Ground-state energy of soft matter in 4 dimensions with the flat-topped repulsion exp(−(r/0.9)⁴)

Identical classical particles lie in 4 dimensions at mean density 1, with the pair energy v(r) = exp(−(r/0.9)⁴). They may coincide. Bound e₀, the infimum of the energy per particle e over all periodic configurations, with any cell and any number of particles in it.

Bounds are rounded outwards (lower ones down, upper ones up). Unless stated otherwise, gaps come from the printed bounds, and shares of the gap are rounded so that they add up.

Poisson summation gives, for any smooth and rapidly falling radial h,
e = [ĥ(0) − h(0)]/2 + ½ Σ n (v − h)(r) + ½ Σ m ĥ(k),
where n is the mean number of partners at distance r, m ≥ 0 is the Bragg intensity at |k| > 0 (1 for each reciprocal vector of a lattice), and transforms use exp(−2πik·x). The first term is Cohn and Kumar's bound if h ≤ v and ĥ ≥ 0. Numerically v̂(0) = 3.238, and v̂ dips to −0.066 at k = 1.07, so h = v isn't allowed. The D₄ crystal has its first Bragg shell at 1.189, and putting that at the dip would take (1.189/1.07)⁴ = 1.5 particles per site.

The best trial crystal from a wider scan, and four of its rivals, with each pair on a site costing v(0) = 1. Both v and e use the unrounded r, and e covers all shells, with the tail bounded.
crystal | per site | first three r (n) on other sites | v(r) | e, at most
D₄ | 2 | 1.414 (48), 2 (48), 2.449 (192) | 0.00225, 2.6×10⁻¹¹, <10⁻¹² | 0.5541
D₄ | 1 | 1.189 (24), 1.682 (24), 2.06 (96) | 0.0474, 5.06×10⁻⁶, 1.2×10⁻¹² | 0.570
A₄ | 2 | 1.375 (40), 1.945 (60), 2.382 (120) | 0.00428, 3.4×10⁻¹⁰, <10⁻¹² | 0.586
A₄* | 2 | 1.301 (20), 1.593 (40), 2.057 (40) | 0.0127, 5.46×10⁻⁵, 1.4×10⁻¹² | 0.629
A₄* | 1 | 1.094 (10), 1.34 (20), 1.729 (20) | 0.113, 0.00739, 1.20×10⁻⁶ | 0.639
Thick alternating slabs of two crystals do better: D₄ with 2 per site (volume 0.83 per particle, e ≤ 0.6523) and D₄ with 1 per site (volume 1.21 per particle, e ≤ 0.3002). The lever rule gives them 21/38 and 17/38 of the particles, so e₀ ≤ 0.4948.

A certificate of degree 3. With x = 0.8πr² and y = πk²/0.8, the transform takes x, x², x³ times e⁻ˣ to 2 − y, 6 − 6y + y², 24 − 36y + 12y² − y³ times 0.8^(−2) e⁻ʸ. So
h = (0.998 + 0.158x + 0.0886x² − 0.0311x³) e⁻ˣ has
ĥ = 0.8^(−2) (1.0992 + 0.43y − 0.2846y² + 0.0311y³) e⁻ʸ.
Interval arithmetic proves h ≤ v and ĥ ≥ 0. It's nearly tight at r = 0 (v = 1.000, h = 0.9980), r = 1.32 (v = 0.009781, h = 0.009744) and k = 1.15 (ĥ = 0.00011). With ĥ(0) = 1.7175 it gives e₀ ≥ 0.35.

Higher degrees, verified in the same way, with the best of five widths. Gaps are relative to the upper bound. The shells (uncertified) are the first with a weight over 0.001 in the relaxed optimum, the cheapest n, m ≥ 0 that obey Poisson's formula to that degree. No configuration need have them.
degree | x/πr² | r (n) | k (m) | lower bound | gap | seconds (for that width)
3 | 0.8 | 0 (0.32), 1.319 (40.9) | 1.15 (31.2) | 0.362 | 27% | 0.04
7 | 0.8 | 0 (0.41), 1.314 (37.9), 2.113 (144) | 1.108 (26.9), 1.784 (103) | 0.4040 | 18% | 0.04
15 | 0.8 | 0 (0.42), 1.314 (37.5), 2.065 (109) | 1.103 (26.5), 1.735 (77.2) | 0.4090 | 17% | 0.07
27 | 0.8 | 0 (0.42), 1.314 (37.5), 2.063 (107) | 1.103 (26.4), 1.733 (75.8) | 0.4092 | 17% | 0.1
41 | 1.5 | 0 (0.42), 1.314 (37.5), 2.063 (107) | 1.103 (26.4), 1.732 (75.7) | 0.4092 | 17% | 0.2
So 0.4092 ≤ e₀ ≤ 0.4948.

The gap, from unrounded values, shell by shell in the best trial state (within a slab, m is multiplied by its density):
crystal, per site | shell | n or m | share of gap
D₄, 2 | r = 0 | 1 | under 0.1%
D₄, 2 | r = 1.35 | 48 | 5.7%
D₄, 2 | k = 1.048 | 28.9 | 12.7%
D₄, 2 | k = 1.482 | 28.9 | 12.6%
D₄, 1 | r = 1.247 | 24 | 13.3%
D₄, 1 | r = 1.764 | 24 | 8.6%
D₄, 1 | k = 1.134 | 19.8 | 1.3%
D₄, 1 | k = 1.604 | 19.8 | 1.3%
The density difference between the slabs, which is intensity near k = 0, supplies 37.8%. Farther shells supply 6.7%.

The last h also proves e₀ ≥ 0.9092ρ − 0.5 at every density ρ. If no two particles are closer than r₀, h ≤ v is only needed beyond it, and degree 41 gives e ≥ 0.4268 for r₀ = 0.2, e ≥ 0.4476 for r₀ = 0.3 and e ≥ 0.4993 for r₀ = 0.5. So no configuration that keeps all particles 0.5 apart can reach e₀.